TM gap above band 6 of a hexagonal photonic crystal of round rods, with plane group p6mm

Light in the plane of an infinite crystal obeys −∇²E = (2πν)² εE, for the field perpendicular to the plane, where ν is 1 over the vacuum wavelength. The cell is spanned by two unit vectors 120° apart. With centres in fractional coordinates, ε = 12 in discs of radius 0.07 centred at (0.2, 0.4), (0.2, 0.8), (0.4, 0.2), (0.6, 0.8), (0.8, 0.2) and (0.8, 0.6); and ε = 2 elsewhere. Bound max ν₆(k) and min ν₇(k) over the Brillouin zone.

Bounds, including that on |k|, are rounded outwards (lower ones down, upper ones up). So are the percentages that bound gap/midgap, which come from the printed bounds on ν.

Wave vectors are listed in the reciprocal basis, so exp(2πi G·r) is periodic for integers G = (h, j), and |G|² = (4/3)[h² + hj + j²]. The discs fill f = 6×π×0.07²/(√3/2) ≈ 0.1067 of the cell. So ε has mean 3.067 and Fourier coefficients 10 × f F S, where F = 2J₁(x)/x at x = 2π|G| × radius, and S is the mean of exp(−2πi G·r) over the centres. These are the first few, with each entry calculated from unrounded values:

G | G² | x | F | S | coefficient
(1, 0) | 4/3 | 0.51 | 0.968 | −0.064 | −0.066
(1, 1) | 4 | 0.88 | 0.906 | −0.206 | −0.199
(2, 0) | 16/3 | 1.02 | 0.876 | −0.436 | −0.408
(2, 1) | 28/3 | 1.34 | 0.791 | 0.539 | 0.455
(3, 0) | 12 | 1.52 | 0.737 | −0.436 | −0.343
(2, 2) | 16 | 1.76 | 0.660 | 0.539 | 0.380
(3, 1) | 52/3 | 1.83 | 0.636 | −0.206 | −0.140

Write [g] for a function's matrix in the kept plane waves. Ritz's method, with [ε], gives upper bounds. By Cauchy–Schwarz, multiplication by a positive g is at least the operator that is [1/g]⁻¹ on those waves and 0 on the rest. Apply that to g = c − ε, with a constant c > 12. The omitted waves then decouple and see ε = c. So replacing [ε] by c − [1/g]⁻¹ gives lower bounds, so long as each omitted wave has |k + G|² ≥ cν².

Symmetry and time reversal leave 1/12 of the zone, a triangle with corners Γ = (0, 0), M = (1/2, 0) and K = (1/3, 1/3). There |k| ≤ 0.66667, so c = (least omitted |G| − 0.66667)²/0.95², rounded down, serves up to ν = 0.95. Where a coarse search puts the edges:

waves | next G² | c | ν₆ at K | ν₇ at Γ | time
13 | 16/3 | 2.99 | ≤ 0.874, no lower bound | ≤ 0.793, no lower bound | 3 ms
43 | 52/3 | 13.5 | [0.608, 0.765] | [0.714, 0.791] | 8 ms
121 | 48 | 43.4 | [0.729, 0.740] | [0.7844, 0.7886] | 30 ms
349 | 388/3 | 126 | [0.7360, 0.7381] | [0.78713, 0.78769] | 0.3 s

With 349 waves, the symmetry points and corners have:

k | vacuum ν² | ν₆ | ν₇
Γ | 0, 4/3 (×6) | [0.619, 0.622] | [0.787, 0.788]
M | 1/3 (×2), 1 (×2), 7/3 (×4) | [0.723, 0.726] | [0.888, 0.890]
K | 4/9 (×3), 16/9 (×3), 28/9 (×6) | [0.736, 0.739] | [0.875, 0.877]

The quadratic form is convex in k. So on a triangle, the top Ritz value in the centre's six lowest states is greatest at a corner, and bounds ν₆ from above. Five triangles give ν₆ ≤ 0.7501:

corners | its ν there
Γ, (1/4, 0), (1/6, 1/6) | 0.6300, 0.6966, 0.7135
(1/6, 1/6), (1/3, 1/12), (1/4, 1/4) | 0.7097, 0.7221, 0.7341
(1/4, 0), M, (1/6, 1/6) | 0.6976, 0.7440, 0.7112
(1/4, 1/4), (1/3, 1/12), K | 0.7317, 0.7263, 0.7461
(1/3, 1/12), M, K | 0.7254, 0.7301, 0.7501

For ν₇, take the lower-bound form, replace it by its tangent in k at the centre, and add a large penalty, of rank six, on its own six lowest states there. The least eigenvalue is then at most ν₇², and concave in k, so it's least at a corner. Five triangles give ν₇ ≥ 0.7788:

corners | its ν there
Γ, (1/8, 0), (1/12, 1/12) | 0.7788, 0.7996, 0.8025
(1/12, 1/12), (1/4, 0), (1/6, 1/6) | 0.8015, 0.8306, 0.8428
(1/8, 0), (1/4, 0), (1/12, 1/12) | 0.8000, 0.8314, 0.8025
(1/6, 1/6), M, K | 0.8344, 0.8742, 0.8557
(1/4, 0), M, (1/6, 1/6) | 0.8317, 0.8769, 0.8353

Now bisect the worst cell repeatedly, each half keeping its parent's bound if that is better.

triangles | max ν₆ ≤ | min ν₇ ≥ | gap/midgap ≥ | time
1 + 1 | 0.7710 | 0.7046 | not proved | 89 ms
5 + 5 | 0.7501 | 0.7788 | 3.7% | 0.5 s
20 + 20 | 0.7383 | 0.7871 | 6.3% | 1.9 s
80 + 20 | 0.7381 | 0.7871 | 6.4% | 3.1 s

So 0.7381 < ν < 0.7871 has no TM mode. Conversely ν₆ ≥ 0.7360 at K and ν₇ ≤ 0.78769 at Γ, which encloses both edges and limits the ratio to 6.8%. Before rounding, the cutoff's uncertainty in those two levels makes up nearly all of the enclosures' combined width. Those two Ritz states hold 84% and 9.6% of their electric energy where ε = 12.

TE modes fill this gap: band 4 runs from below 0.663 at M to above 0.822 at K.

With 151 waves and other sizes:

radius | max ν₆ | min ν₇
0.055 | [0.811, 0.832] | [0.801, 0.805]
0.065 | [0.752, 0.766] | [0.790, 0.795]
0.075 | [0.703, 0.715] | [0.774, 0.781]
0.085 | [0.664, 0.674] | [0.753, 0.760]

Raising ε anywhere lowers every frequency, so 0.766 < ν < 0.774 stays free of TM modes even if each radius errs independently by up to 0.005.